Where Temple's bound loses for ¹Σ⁺, ³Σ⁺ and ³Π in two electrons on charges 2 and 1/2 at R = 1.5 bohr

Two electrons move in the continuum around fixed point charges: X(1) and X(2) are a distance R apart, where R = 1.5. In atomic units Ĥ = h₁ + h₂ + 1/r₁₂, with h = −∇²/2 − 2/r_X(1) − (1/2)/r_X(2). Energies omit the Coulomb energy among the centres, 1/1.5 ≈ 0.667. The point group is C∞v, of whose rotations about the z axis only multiples of 45° are used to sort the states. In each of the sectors ¹Σ⁺ (totally symmetric), ³Σ⁺ and ³Π (transforming like x), the levels are E₀ ≤ E₁ ≤ …, with each multiplet counted once. How is a trial function's residual spread over kinetic energy, and what does weighting it gain?

Bounds are rounded outwards (lower ones and ρ down, upper ones up), and gaps and percentages come from the printed numbers. Gaps, w and w·m are rounded up, and shares of ‖r‖² down.

Certified lower bounds on the levels of h include −2.3377 (1σ), −0.8693 (2σ), −0.7157 (1π), −0.6605 (3σ), −0.3673 (4σ), −0.3507 (2π) and −0.3278 (3π). Their sums bound the levels of Ĥ, as the repulsion is positive. Bazley's projection, 1/r₁₂ ≥ (Q r₁₂ Q)⁻¹ with Q spanned by the pairs of 43 orbitals, restores part of it:

sector | some low configurations without repulsion | Bazley's E₀ ≥ | Bazley's E₁ ≥
¹Σ⁺ | (1σ)² −4.6754, 1σ 2σ −3.2070, 1σ 3σ −2.9982 | −3.6186 | −2.6799
³Σ⁺ | 1σ 2σ −3.2070, 1σ 3σ −2.9982, 1σ 4σ −2.7050 | −2.7431 | −2.6262
³Π | 1σ 1π −3.0534, 1σ 2π −2.6884, 1σ 3π −2.6655 | −2.6251 | −2.4977

For a normalized ψ of K symmetrized correlated Gaussians, λ = ⟨Ĥ⟩ is an upper bound and r = (Ĥ − λ)ψ is the residual. If λ < ρ ≤ E₁, then (Ĥ − E₀)(Ĥ − ρ) ≥ 0, which gives Temple's E₀ ≥ λ − ‖r‖²/(ρ − λ). Even with half its kinetic energy, h is certified to stay above −4.4. So with T the electrons' kinetic energy and any s > 0, Ĥ + c ≥ (T + s)/2 for c = 8.8 + s/2. Dividing the product by Ĥ + c discounts the residual's short wavelengths, and gives the weighted bound E₀ ≥ λ − μ(ρ + c)/(ρ − λ) for a certified μ ≥ 2⟨r|(T + s)⁻¹|r⟩. Both norms are rounded up far enough to cover the rounding of λ.

Both norms come from m(t) = ⟨r|exp(−tT)|r⟩, in which kinetic energies above about 1/t are damped: ‖r‖² = m(0), and μ must be at least 2∫exp(−st)m(t)dt over t > 0. That integrand is convex, so trapezoids overestimate it, and any μ ≥ Σ w·m will do. The weight w is exp(−st) times the lengths of the intervals beside t, with 2/s for the unbounded one. Each sector's first table has m for several bases, and that sum for the largest, all rounded up. Its second compares some smaller bases' gaps with their error, estimated by the height δ of their λ above the best one.

¹Σ⁺ has ρ = −2.68, s = 2 and c = 9.8:

t | m, K = 8 | m, K = 32 | m, K = 128 | w | w·m
0 | 2.47 | 0.512 | 0.0765 | 1.00×10⁻⁶ | 7.65×10⁻⁸
1×10⁻⁶ | not computed | not computed | 0.00866 | 5.00×10⁻⁶ | 4.33×10⁻⁸
5×10⁻⁶ | not computed | not computed | 0.00207 | 1.90×10⁻⁵ | 3.94×10⁻⁸
2×10⁻⁵ | not computed | 0.133 | 0.000787 | 9.50×10⁻⁵ | 7.48×10⁻⁸
0.0001 | not computed | 0.0453 | 0.000232 | 0.000480 | 1.12×10⁻⁷
0.0005 | 0.691 | 0.0170 | 7.00×10⁻⁵ | 0.00190 | 1.33×10⁻⁷
0.002 | 0.273 | 0.00625 | 2.39×10⁻⁵ | 0.00947 | 2.27×10⁻⁷
0.01 | 0.0912 | 0.00139 | 6.61×10⁻⁶ | 0.0471 | 3.12×10⁻⁷
0.05 | 0.0180 | 0.000280 | 1.43×10⁻⁶ | 0.172 | 2.46×10⁻⁷
0.2 | 0.00355 | 5.12×10⁻⁵ | 2.45×10⁻⁷ | 0.637 | 1.57×10⁻⁷
1 | 0.000355 | 5.07×10⁻⁶ | 2.83×10⁻⁸ | 0.244 | 6.91×10⁻⁹

The sum is at most 1.43×10⁻⁶. With μ = 1.43×10⁻⁶ and λ = −3.5734087 the gap is 1.43×10⁻⁶·7.12/0.8934087 ≤ 0.0000114, against Temple's 0.0765/0.8934087 ≤ 0.0857. So E₀ ∈ [−3.5734201, −3.5734087].

K | λ | δ | ‖r‖² | μ | Temple gap/δ | weighted gap/δ
1 | −3.237 | 0.336 | 7.31 | 0.614 | 39 | 23
2 | −3.483 | 0.0904 | 6.52 | 0.186 | 90 | 18
4 | −3.544 | 0.0294 | 4.32 | 0.0645 | 170 | 18
16 | −3.5723 | 0.00111 | 1.51 | 0.00277 | 1525 | 20
32 | −3.57329 | 0.000119 | 0.512 | 0.000284 | 4816 | 19

³Σ⁺ has ρ = −2.627, s = 2 and c = 9.8:

t | m, K = 16 | m, K = 64 | m, K = 256 | w | w·m
0 | 1.40 | 0.273 | 0.0694 | 1.00×10⁻⁶ | 6.94×10⁻⁸
1×10⁻⁶ | not computed | not computed | 0.0116 | 5.00×10⁻⁶ | 5.80×10⁻⁸
5×10⁻⁶ | not computed | not computed | 0.00198 | 1.90×10⁻⁵ | 3.77×10⁻⁸
2×10⁻⁵ | not computed | 0.0484 | 0.000570 | 9.50×10⁻⁵ | 5.42×10⁻⁸
0.0001 | not computed | 0.0150 | 0.000185 | 0.000480 | 8.88×10⁻⁸
0.0005 | 0.289 | 0.00450 | 6.53×10⁻⁵ | 0.00190 | 1.25×10⁻⁷
0.002 | 0.114 | 0.00157 | 2.84×10⁻⁵ | 0.00947 | 2.69×10⁻⁷
0.01 | 0.0347 | 0.000480 | 1.03×10⁻⁵ | 0.0471 | 4.86×10⁻⁷
0.05 | 0.0108 | 0.000109 | 2.60×10⁻⁶ | 0.172 | 4.48×10⁻⁷
0.2 | 0.00259 | 2.01×10⁻⁵ | 4.75×10⁻⁷ | 0.637 | 3.03×10⁻⁷
1 | 0.000253 | 1.96×10⁻⁶ | 4.01×10⁻⁸ | 0.244 | 9.79×10⁻⁹

The sum is at most 1.95×10⁻⁶. With μ = 1.95×10⁻⁶ and λ = −2.740026 the gap is 1.95×10⁻⁶·7.173/0.113026 ≤ 0.000124, against Temple's 0.0694/0.113026 ≤ 0.615. So E₀ ∈ [−2.740150, −2.740026].

K | λ | δ | ‖r‖² | μ | Temple gap/δ | weighted gap/δ
4 | −2.689 | 0.0510 | 3.43 | 0.0559 | 1085 | 127
8 | −2.723 | 0.0170 | 2.52 | 0.0271 | 1544 | 119
16 | −2.7359 | 0.00413 | 1.40 | 0.00754 | 3113 | 120

³Π has ρ = −2.498, s = 2 and c = 9.8 (its Gaussians also reach ³Φ, which Bazley's bound puts above −2.4977):

t | m, K = 16 | m, K = 64 | m, K = 256 | w | w·m
0 | 0.878 | 0.190 | 0.0800 | 5.00×10⁻⁶ | 4.00×10⁻⁷
5×10⁻⁶ | not computed | not computed | 0.00318 | 2.00×10⁻⁵ | 6.36×10⁻⁸
2×10⁻⁵ | not computed | 0.0181 | 0.000743 | 9.50×10⁻⁵ | 7.06×10⁻⁸
0.0001 | 0.271 | 0.00545 | 0.000198 | 0.000480 | 9.51×10⁻⁸
0.0005 | 0.0794 | 0.00159 | 8.94×10⁻⁵ | 0.00190 | 1.70×10⁻⁷
0.002 | 0.0281 | 0.000593 | 3.63×10⁻⁵ | 0.00947 | 3.44×10⁻⁷
0.01 | 0.00874 | 0.000183 | 1.18×10⁻⁵ | 0.0471 | 5.56×10⁻⁷
0.05 | 0.00238 | 4.28×10⁻⁵ | 3.26×10⁻⁶ | 0.172 | 5.61×10⁻⁷
0.2 | 0.000513 | 9.98×10⁻⁶ | 7.61×10⁻⁷ | 0.637 | 4.85×10⁻⁷
1 | 5.50×10⁻⁵ | 1.16×10⁻⁶ | 9.25×10⁻⁸ | 0.244 | 2.26×10⁻⁸

The sum is at most 2.77×10⁻⁶. With μ = 2.77×10⁻⁶ and λ = −2.622801 the gap is 2.77×10⁻⁶·7.302/0.124801 ≤ 0.000163, against Temple's 0.0800/0.124801 ≤ 0.642. So E₀ ∈ [−2.622964, −2.622801].

K | λ | δ | ‖r‖² | μ | Temple gap/δ | weighted gap/δ
2 | −2.539 | 0.0838 | 4.49 | 0.140 | 1307 | 298
4 | −2.598 | 0.0248 | 3.20 | 0.0444 | 1290 | 131
8 | −2.6167 | 0.00610 | 1.96 | 0.0106 | 2707 | 107
16 | −2.6218 | 0.00100 | 0.878 | 0.00180 | 7092 | 106

At most 2.72 m(t) of ‖r‖² can lie at kinetic energies T < 1/t, so the rest lies higher. That share is shown for the largest basis, using a lower bound on its ‖r‖². The table also gives the factors by which the error and the two norms fall as K grows, and the enclosure's width relative to the ionization energy (the ion's ground energy, from a separate trial function, less this level's upper bound: −2.337 + 3.573 = 1.236 for ¹Σ⁺, −2.337 + 2.740 = 0.403 for ³Σ⁺, −2.337 + 2.622 = 0.285 for ³Π).

sector | share of ‖r‖² | K | δ falls by | μ by | ‖r‖² by | width | seconds for the largest basis
¹Σ⁺ | 1 − 2.72·0.00207/0.0763 ≥ 92% at T > 200000 | 4 → 32 | 247 | 227 | 8.4 | 0.00092% | 6.2
³Σ⁺ | 1 − 2.72·0.00198/0.0693 ≥ 92% at T > 200000 | 4 → 16 | 12 | 7.4 | 2.5 | 0.031% | 24
³Π | 1 − 2.72·0.00318/0.0796 ≥ 89% at T > 200000 | 4 → 16 | 25 | 25 | 3.6 | 0.057% | 34